Proving the ground-state spin of a seven-site cluster with 11 bonds as the repulsion varies

The seven sites have one orbital each, and the 11 bonds are 1–2–3–4–5, 6–7, 1–3, 1–5, 1–7, 2–5, 2–6 and 4–6. The Hamiltonian is H = −t Σ hᵢⱼ + U Σ nᵢ↑nᵢ↓, where hᵢⱼ = Σσ (c†ᵢσ cⱼσ + h.c.) hops along a bond. Here t = 1, so energies are in units of t.

E(S) is the finite model's lowest energy with four electrons and total spin S. Which spin is lowest at each point of 0.25 ≤ U ≤ 1.5?

Lower bounds are rounded down, intervals where the spin is proved are rounded inwards, and those that contain a crossing outwards. Percentages come from the printed intervals.

The one-electron levels are −3.266, −0.808, −0.644, 0, 0.239, 1.946 and 2.534, so four free electrons close a shell below a gap of 0.164. Values on a grid prove nothing in between, but each E is a minimum of functions linear in U, and so is concave. It therefore lies above the chord through any two lower bounds, between their points, and below the straight line ⟨H(U)⟩ of any one trial state, whose slope is that state's number of doubly occupied sites. The lower bounds below come from verified Cholesky factorizations (the numbers of multiplets are 196 for S = 0 and 210 for S = 1; 0.2 s in all), and the lines from the lowest state at each point, rounded upwards.

U | E(0) ≥ | line above E(0) | E(1) ≥ | line above E(1) | other spins ≥
0.25 | −7.9862 | −8.141 + 0.6198U | −7.8893 | −7.9822 + 0.372U | −4.7183
0.7 | −7.7300 | −8.0947 + 0.5212U | −7.7297 | −7.9661 + 0.3379U | −4.7183
0.8 | −7.6789 | −8.0799 + 0.5014U | −7.6962 | −7.9607 + 0.3307U | −4.7183
1.5 | −7.3710 | −7.9481 + 0.3849U | −7.4816 | −7.907 + 0.2837U | −4.7183

The lines above E(1) from U = 0.8 and 1.5 meet at U ≈ 1.14255, at a height of −7.5829. The nearest rival chord, under E(0), is at −7.5282 there and clears both ends too, so S = 1 on that whole interval. The points were chosen one at a time, each near the middle of a long stretch that was still open. Using every interval's chords and the lines from its two ends, they decide this much:

point added | proved | share of the range left open
0.25 and 1.5 | S = 0 on (0.25, 0.57); S = 1 on (0.98, 1.5) | 33%
0.8 | S = 0 on (0.25, 0.684); S = 1 on (0.725, 1.5) | 3.3%
0.7 | S = 0 on (0.25, 0.7008); S = 1 on (0.7025, 1.5) | 0.14%

The singlet and the triplet cross somewhere in 0.7008 ≤ U ≤ 0.7025. At U = 0.7 their lines' slopes are 0.5212 and 0.3379, so raising U favours the triplet.